Testing a trial state with one node for a three-term power-law potential in three dimensions

(a) A particle in three dimensions has H = −∇² + V with V = 4r² − 2r − 4/r (ħ²/2m = 1). E₀ < E₁ < … are its levels among radial states. Here ∇²ψ = ψ″ + 2ψ′/r, with weight r². The state ψ = (r − 2/5)φ with φ = e^(−3r) has as many nodes as the eigenfunction of E₁, and mean energy C. Prove or refute the claim E₁ ≤ C.
(b) As in (a), with V = 4r² − 9r − 4/r, ψ = (r − 2/3)φ and φ = e^(−2r).

Bounds are rounded outwards (lower ones down, upper ones up), and C is rounded towards E₁. Gaps and percentages come from the rounded numbers as printed.

(a) The variational principle covers the trial state only if it is orthogonal to the exact lowest state. Here ψ′/φ = 11/5 − 3r. Averaging over the normalized φ², ⟨rⁿ⁺¹⟩/⟨rⁿ⟩ = (n + 3)/6, so ⟨1/r⟩ = 3, ⟨r⟩ = 1/2, ⟨r²⟩ = 1/3, ⟨r³⟩ = 5/18 and ⟨r⁴⟩ = 5/18. Then
  norm = ⟨r² − 4r/5 + 4/25⟩ = 1/3 − 2/5 + 4/25 = 7/75
  kinetic = ⟨9r² − 66r/5 + 121/25⟩ = 3 − 33/5 + 121/25 = 31/25
  potential = ⟨4r⁴ − 26r³/5 + 56r²/25 − 108r/25 + 16/5 − 16/(25r)⟩ = 10/9 − 13/9 + 56/75 − 54/25 + 16/5 − 48/25 = −7/15
so C = (31/25 − 7/15)/(7/75) = 58/7 > 8.28.

Let ξ = P exp(−∫W dr) have one node. States that vanish at ξ's node form a subspace of codimension one, on which Barta's argument works on each side, so E₁ ≥ inf U with U = Hξ/ξ = V + div W − W² + (2WP′ − ∇²P)/P and div W = W′ + 2W/r. W is chosen to cancel the pole, and primes mean d/dr. Take P = r − 2/3 and W = 26r/15 + 4/15 + 7/(135r). Then
  2WP′ − ∇²P = 52r/15 + 8/15 − 256/(135r) = (52/15 + 128/(45r))(r − 2/3)
  V + div W − W² = 224r²/225 − 658r/225 + 10022/2025 − 7076/(2025r) + 896/(18225r²)
  U = 224r²/225 − 658r/225 + 17042/2025 − 1316/(2025r) + 896/(18225r²)
  r²(U − 29/5) = 224r⁴/225 − 658r³/225 + 5297r²/2025 − 1316r/2025 + 896/18225 = (r − 1/6)²[(224/225)(r − 125/96)² + 1267/38880] + (169/48600)(r − 49/78)² ≥ 0
so E₁ ≥ 29/5 = 5.8.

A second Ritz value is always an upper bound. Take φ = √r·e^(−3r) and the orthogonal χ = (r − 2/3)φ. Matrix elements are taken as (g, Hh) = ∫(g′h′ + Vgh). Averaging over the normalized φ², ⟨rⁿ⁺¹⟩/⟨rⁿ⟩ = (n + 4)/6, so ⟨1/r²⟩ = 6, ⟨1/r⟩ = 2, ⟨r⟩ = 2/3, ⟨r²⟩ = 5/9, ⟨r³⟩ = 5/9 and ⟨r⁴⟩ = 35/54. Then
  (φ, Hφ) = ⟨4r² − 2r + 9 − 7/r + 1/(4r²)⟩ = 20/9 − 4/3 + 9 − 14 + 3/2 = −47/18
  (φ, Hχ) = ⟨4r³ − 14r²/3 + 31r/3 − 16 + 65/(12r) − 1/(6r²)⟩ = 20/9 − 70/27 + 62/9 − 16 + 65/6 − 1 = 19/54
  (χ, Hχ) = ⟨4r⁴ − 22r³/3 + 121r²/9 − 233r/9 + 235/12 − 37/(9r) + 1/(9r²)⟩ = 70/27 − 110/27 + 605/81 − 466/27 + 235/12 − 74/9 + 2/3 = 245/324
  ‖χ‖² = ⟨r² − 4r/3 + 4/9⟩ = 5/9 − 8/9 + 4/9 = 1/9
The Ritz values solve (E + 47/18)(E − 245/36) = 361/324, so E₀ ≤ 151/72 − √((113/24)² + 361/324) < −2.72 and E₁ ≤ 151/72 + √((113/24)² + 361/324) < 6.93. That is less than C, so the claim is true here.

So 5.80 ≤ E₁ ≤ 6.93, a gap of 12% of the spacing E₁ − E₀ (9.18). Numerically (uncertified) E₁ ≈ 5.997. On the same scale the lower bound misses it by 2.1%, and the upper by 10%.

(b) Here ψ′/φ = 7/3 − 2r. Averaging over the normalized φ², ⟨rⁿ⁺¹⟩/⟨rⁿ⟩ = (n + 3)/4, so ⟨1/r⟩ = 2, ⟨r⟩ = 3/4, ⟨r²⟩ = 3/4, ⟨r³⟩ = 15/16 and ⟨r⁴⟩ = 45/32. Then
  norm = ⟨r² − 4r/3 + 4/9⟩ = 3/4 − 1 + 4/9 = 7/36
  kinetic = ⟨4r² − 28r/3 + 49/9⟩ = 3 − 7 + 49/9 = 13/9
  potential = ⟨4r⁴ − 43r³/3 + 124r²/9 − 8r + 16/3 − 16/(9r)⟩ = 45/8 − 215/16 + 31/3 − 6 + 16/3 − 32/9 = −245/144
so C = (13/9 − 245/144)/(7/36) = −37/28 > −1.33.

Take P = r − 5/6 and W = 4r/3 − 1/6 + 23/(108r). Then
  2WP′ − ∇²P = 8r/3 − 1/3 − 85/(54r) = (8/3 + 17/(9r))(r − 5/6)
  V + div W − W² = 20r²/9 − 77r/9 + 1103/324 − 1381/(324r) + 1955/(11664r²)
  U = 20r²/9 − 77r/9 + 1967/324 − 769/(324r) + 1955/(11664r²)
  r²(U + 11/3) = 20r⁴/9 − 77r³/9 + 3155r²/324 − 769r/324 + 1955/11664 = (r − 3/20)²[(20/9)(r − 71/40)² + 2071/6480] + 11r/32400 + 421/145800 ≥ 0
so E₁ ≥ −11/3 > −3.67.

Take φ = √r·e^(−5r/2) and the orthogonal χ = (r − 4/5)φ. Averaging over the normalized φ², ⟨rⁿ⁺¹⟩/⟨rⁿ⟩ = (n + 4)/5, so ⟨1/r²⟩ = 25/6, ⟨1/r⟩ = 5/3, ⟨r⟩ = 4/5, ⟨r²⟩ = 4/5, ⟨r³⟩ = 24/25 and ⟨r⁴⟩ = 168/125. Then
  (φ, Hφ) = ⟨4r² − 9r + 25/4 − 13/(2r) + 1/(4r²)⟩ = 16/5 − 36/5 + 25/4 − 65/6 + 25/24 = −181/24
  (φ, Hχ) = ⟨4r³ − 61r²/5 + 269r/20 − 14 + 119/(20r) − 1/(5r²)⟩ = 96/25 − 244/25 + 269/25 − 14 + 119/12 − 5/6 = −23/300
  (χ, Hχ) = ⟨4r⁴ − 77r³/5 + 2321r²/100 − 1363r/50 + 413/20 − 134/(25r) + 4/(25r²)⟩ = 672/125 − 1848/125 + 2321/125 − 2726/125 + 413/20 − 134/15 + 2/3 = −397/1500
  ‖χ‖² = ⟨r² − 8r/5 + 16/25⟩ = 4/5 − 32/25 + 16/25 = 4/25
The Ritz values solve (E + 181/24)(E + 397/240) = 529/14400, so E₀ ≤ −2207/480 − √((471/160)² + 529/14400) < −7.54 and E₁ ≤ −2207/480 + √((471/160)² + 529/14400) < −1.64. That is less than C, so the claim is true here.

So −3.67 ≤ E₁ ≤ −1.64, a gap of 39% of the spacing E₁ − E₀ (5.18). Numerically (uncertified) E₁ ≈ −2.704. On the same scale the lower bound misses it by 19%, and the upper by 21%.